Error bounds on the occupation of 3a″ in cis-nitrous acid

cis-Nitrous acid, HONO, is a chain H–O–N–O′ with dihedral angle τ (0° is cis), with z pointing from O to N and H in the yz plane on the +y side. It has O–H = 0.99 Å, O–N = 1.37 Å, O′–N = 1.18 Å, ∠HON = 106°, ∠O′NO = 114° and τ = 0°. Ĥ is the Coulomb Hamiltonian of 14 electrons (10 more are frozen) in 10 orbitals: 6a′² 7a′² 8a′² 1a″² 9a′² 2a″² 10a′² of Hartree–Fock (RHF) in cc-pVDZ, and the lowest 3 of the 4 virtual combinations closest to the STO-3G space. Its rounded integrals define a finite-basis problem, not the continuum one. Energies are in mEh, with totals counted from E(RHF) = −204.660 Eh. The Fock levels are 6a′ −963 (36% on N), 7a′ −774 (51% on O′), 8a′ −743 (36% on O′), 1a″ −690 (38% on N), 9a′ −604 (51% on O), 2a″ −526 (63% on O), 10a′ −466 (52% on O′), 3a″ 151 (58% on N), 11a′ 451 (39% on N) and 12a′ 497 (42% on H). Percentages are uncertified weights of orbitals on atoms and, below, of vectors in excitations i → a of the RHF determinant (only the largest are listed).

ψ is the lowest of 2528 ¹A′ states (in Cs), and A is the occupation of 3a″, the number of electrons in that orbital. Operators are projected on these states. Enclose ⟨A⟩ in ψ from the means E, a and standard deviations σ, Δ of Ĥ, A in trial states φ: Ritz vectors in the Hartree–Fock determinant's Krylov spaces. A sharp floor under the second level may be used. Bounds are rounded outwards. Widths are taken from the printed bounds; other table entries, intermediate steps and diagnostics use unrounded values.

As an exception, ratios quoted in the text come from the printed numbers. Bounds on sin θ are rounded up, and the worst-case cos θ down.

The one-electron matrix of A has the rounded eigenvalues 0 (×9), 1. Filling the unrounded ones from either end with 7 pairs gives A₋ = 0 ≤ A ≤ A₊ = 2. The determinant is an eigenstate of A, with Δ = 0, and its σ² = 386² is 11% 1a″² → 3a″², 7.8% 8a′ 1a″ → 3a″ 11a′ and 6.3% 2a″² → 3a″². The second ¹A′ level (65% 2a″ → 3a″), rounded down, is β = 204. A verified Cholesky factorization of Ĥ − β plus a rank-one term proves that only ψ lies below it (this step needs the whole matrix, and is not timed below).

Write ψ = φ cos θ + χ sin θ, with χ ⊥ φ. Any admixture of levels above β adds to the spread of φ's energy, so (Temple, Eckart) tan θ ≤ σ/(β − E), which for Krylov 2 is 170.8/(204 + 86.1): at worst, sin θ = 0.508 and cos θ = 0.8613. If B ⪰ 0 has mean b in φ, Cauchy–Schwarz gives ⟨B⟩ ≥ ⟨ψ|B|φ⟩²/b ≥ (b cos θ − Δ sin θ)²/b for a positive bracket (Weinhold). Here a = 0.040 and Δ = 0.2517. For B = A the bracket is 0.040×0.8613 − 0.2517×0.508 = −0.093, which adds nothing to A₋. For B = 2 − A the bracket is 1.960×0.8613 − 0.2517×0.508 = 1.560, so ⟨A⟩ ≤ 2 − 1.560²/1.960 ≈ 0.76.

The same steps for each trial state, with the milliseconds taken to find it, give:
φ | dimension | ms | E | σ | a | Δ | sin θ ≤ | lower | upper
RHF | 1 | <0.1 | 0.0 | 386 | 0.000 | 0 | 0.885 | A₋ | 1.57
Krylov 2 | 2 | 8 | −86.1 | 171 | 0.040 | 0.252 | 0.508 | A₋ | 0.76
Krylov 4 | 4 | 15 | −101.7 | 67.7 | 0.084 | 0.377 | 0.217 | A₋ | 0.33
Krylov 6 | 6 | 21 | −103.6 | 35.3 | 0.097 | 0.405 | 0.114 | 0.02 | 0.22
Krylov 8 | 8 | 26 | −104.1 | 18.5 | 0.100 | 0.408 | 0.0600 | 0.056 | 0.156
Krylov 12 | 12 | 37 | −104.4 | 4.60 | 0.100 | 0.405 | 0.0150 | 0.087 | 0.112
Krylov 16 | 16 | 48 | −104.4 | 0.929 | 0.0997 | 0.405 | 0.00302 | 0.0972 | 0.1022
Krylov 24 | 24 | 69 | −104.4 | 0.0291 | 0.09965 | 0.404 | 9.45×10⁻⁵ | 0.09956 | 0.09973

The width at Krylov 24 is 0.17% of 0.0996, the distance from RHF's 0 to the uncertified true 0.0996.

Diagonalization (uncertified) gives E₀ = −104.37 and ⟨A⟩ = 0.099645, and locates the slack. For some of the trial states, the table compares the bound on sin θ that an exact E₀ would allow with the true value, and then shows what the error χ is made of and how much it changes ⟨A⟩:
φ | E − E₀ | Eckart's √((E − E₀)/(β − E₀)) | true sin θ | χ | unsigned cosine of χ and (A − a)φ | linear term, sin 2θ ⟨χ, Aφ⟩ | ⟨A⟩ − a
Krylov 2 | 18 | 0.25 | 0.14 | 46% doubles | 0.51 | 0.036 | 0.060
Krylov 4 | 2.6 | 0.093 | 0.065 | 62% singles | 0.24 | 0.012 | 0.015
Krylov 6 | 0.75 | 0.050 | 0.039 | 69% singles | 0.035 | 0.0011 | 0.0024
Krylov 8 | 0.22 | 0.027 | 0.021 | 69% singles | 0.028 | −0.00049 | −5.2×10⁻⁵
Krylov 12 | 0.014 | 0.0068 | 0.0052 | 80% singles | 0.023 | 9.8×10⁻⁵ | 0.00012

At Krylov 4, the bound on sin θ is 3.3 times the truth: it allows for an error only 308 above E₀, while the root-mean-square excitation is 1040. For Krylov 4, (A − a)φ is 88% doubles and χ mainly singles, and taking the two as parallel overstates the linear term 4.2-fold.

With Krylov 24's sin θ ≤ 9.45×10⁻⁵, other observables are bounded too:
observable | range | RHF | a | Δ | lower | upper
number of promoted electrons, the total occupation of the orbitals that RHF leaves empty | [0, 6] | 0 | 0.16798 | 0.563 | 0.16787 | 0.16809
quadrupole moment Θ_xx, ½Σq(3x² − r²) over all charges q, about the centre of nuclear charge (in ea₀²) | [−7.9, 9.1] | 1.0087 | 0.86562 | 1.89 | 0.86525 | 0.86598

Varying O′–N, with new orbitals, Krylov 24 gives:
O′–N | β − E | σ | sin θ ≤ | range | a | Δ | lower | upper
1.00 Å | 363 | 0.00991 | 2.73×10⁻⁵ | [0, 2] | 0.063429 | 0.319 | 0.063411 | 0.063447
1.18 Å | 308 | 0.0291 | 9.45×10⁻⁵ | [0, 2] | 0.09965 | 0.404 | 0.09956 | 0.09973
1.40 Å | 249 | 0.0462 | 0.000186 | [0, 2] | 0.14794 | 0.474 | 0.14776 | 0.14812
1.60 Å | 169 | 0.209 | 0.00124 | [0, 2] | 0.2982 | 0.540 | 0.2968 | 0.2995
1.90 Å | 101 | 1.08 | 0.0107 | [0, 2] | 0.765 | 0.463 | 0.754 | 0.775

So ⟨A⟩ rises at each step from 1.00 Å to 1.90 Å.